Closed-form bounds for a C₂₃H₁₇ radical with four hexagons in the Hubbard model

The molecule is C₂₃H₁₇, with the SMILES C=Cc1ccc([CH]c2cccc3cc4ccccc4cc23)cc1. Its 23 carbons, numbered in that order, have one π orbital each, and the 26 bonds are 1–2–…–21, 22–23, 3–23, 6–22, 8–21, 12–21 and 14–19. The Hamiltonian is H = −t Σ hᵢⱼ + U Σ nᵢ↑nᵢ↓, where hᵢⱼ = Σσ (c†ᵢσ cⱼσ + h.c.) hops along a bond. Here t = 1 and U = 2, so energies are in units of t.

We bracket E₀, the lowest energy of this finite lattice model with 23 π electrons, from the bond graph and its spectrum. Working figures are rounded, while bounds come from interval arithmetic.

Bounds are rounded outwards (lower ones down, upper ones up), and working figures to the nearest. Gaps and percentages come from the printed bounds, and a percentage after “at least” is rounded down.

The graph is bipartite, with the 12 atoms 1, 3, 5, 7, 9, 11, 13, 15, 17, 19, 21 and 22 on one sublattice and 11 on the other, so by Lieb's theorem the ground state has spin 1/2. Its adjacency matrix A has one zero eigenvalue, and the others are ±x, where y = x² solves y¹¹ − 26y¹⁰ + 289y⁹ − … − 232 = 0. So x = 2.45571, 2.22402, 2.04230, 1.67458, 1.41421 (twice), 1.10687, 1 (twice), 0.77117 and 0.47767. Dropping the repulsion gives E₀ ≥ −2Σx ≥ −31.162.

At half filling the repulsion equals Σ(nᵢ − 1)². Shared equally among each atom's bonds, it leaves 26 dimers, whose lowest states are singlets at w/2 − √(w²/4 + 4), with w the mean of 2/degree over the two ends.

degrees | bonds | w | energy ≥
1 and 2 | 1 | 3/2 | −1.3861
2 and 2 | 7 | 1 | −1.5616
2 and 3 | 15 | 5/6 | −1.6263
3 and 3 | 3 | 2/3 | −1.6943

These add up to −41.7947, worse than dropping the repulsion. Give each atom all of its repulsion and half of each hop. Its d neighbours act as one orbital with hopping √d/2, so that star's lowest energy is 0.5 − √(0.25 + d). With one of degree 1, 15 of degree 2 and seven of degree 3, E₀ ≥ −0.6181 − 15×1.0000 − 7×1.3028 = −24.7377.

Langer and Mattis's bound splits H − 11.5 by spin, into two copies of Tσ + 0.5Σsᵢ(nᵢσ − ½), where Tσ is one spin's hopping and sᵢ = 2nᵢ,−σ − 1 = ±1 is conserved. With s the diagonal matrix of those signs, each is at least −½tr√(A² + 0.25 − 0.5(As + sA)). Changing sign on one sublattice reverses only the last term, so by concavity it can be dropped:
E₀ ≥ 11.5 − tr√(A² + 0.25) ≈ 11.5 − 2(2.5061 + 2.2795 + 2.1026 + 1.7476 + 2×1.5000 + 1.2146 + 2×1.1180 + 0.9191 + 0.6915) − 0.5 = −22.3940, and the certified bound is E₀ ≥ −22.395.

For upper bounds, let the two spins fill the negative levels of −A with opposite staggered potentials ±Δ. At Δ = 0.2, with ω = √(x² + Δ²), each eigenvalue ±x contributes −x²/ω to the hopping energy and Δ/ω to the total staggered moment.

x | eigenvalues | ω | x²/ω | Δ/ω
2.45571 | 2 | 2.4638 | 2.4476 | 0.0812
2.22402 | 2 | 2.2330 | 2.2151 | 0.0896
2.04230 | 2 | 2.0521 | 2.0325 | 0.0975
1.67458 | 2 | 1.6865 | 1.6627 | 0.1186
1.41421 | 4 | 1.4283 | 1.4003 | 0.1400
1.10687 | 2 | 1.1248 | 1.0892 | 0.1778
1.00000 | 4 | 1.0198 | 0.9806 | 0.1961
0.77117 | 2 | 0.7967 | 0.7465 | 0.2510
0.47767 | 2 | 0.5179 | 0.4406 | 0.3862
0.00000 | 1 | 0.2000 | 0.0000 | 1.0000

The hopping energy is −30.7920, and the moment per atom is m = 0.20644. Each atom's double occupancy is (1 − mᵢ²)/4, and uneven moments only lower the total, so this spin-density wave's repulsion is at most 11.5(1 − m²) ≈ 11.0099, and E₀ ≤ −19.782. A self-consistent unrestricted determinant reaches −19.841, with |n↑ − n↓| = 0.48 (7), 0.40 (1), 0.33 (11), 0.32 (9), 0.29 (13), 0.27 (2), 0.24 (20), 0.23 (5, 22), 0.22 (10), 0.20 (8), 0.19 (3, 4, 23), 0.17 (6, 15), 0.16 (18), 0.15 (21), 0.14 (12, 16, 17) and 0.11 (14, 19) on the atoms in brackets.

A product of singlets puts the six-electron ground state on the hexagons {3, 4, 5, 6, 22, 23}, {8, 9, 10, 11, 12, 21} and {14, 15, 16, 17, 18, 19} (at most −5.4094 each) and the two-electron one on 1–2 (1 − √5 = −1.2361), and leaves one electron on each of atoms 7, 13 and 20. The other seven bonds average to zero, so E₀ ≤ −17.464.

With the unrestricted determinant, −22.395 ≤ E₀ ≤ −19.841, a gap of 13% of that state's binding energy from separate atoms. A matrix-product state of bond dimension 200 reaches −21.291, so at least 56% of that gap is on the upper side. The ground state is also a trial state at any other U′, with energy E₀ + (U′ − 2)D, where D = Σ⟨nᵢ↑nᵢ↓⟩. Langer and Mattis's bound is −28.562 at U′ = 0.5 and −16.940 at U′ = 4, so (−16.940 + 21.291)/2 ≤ D ≤ (−21.291 + 28.562)/1.5. The mean double occupancy D/23 therefore lies between 0.094 and 0.211.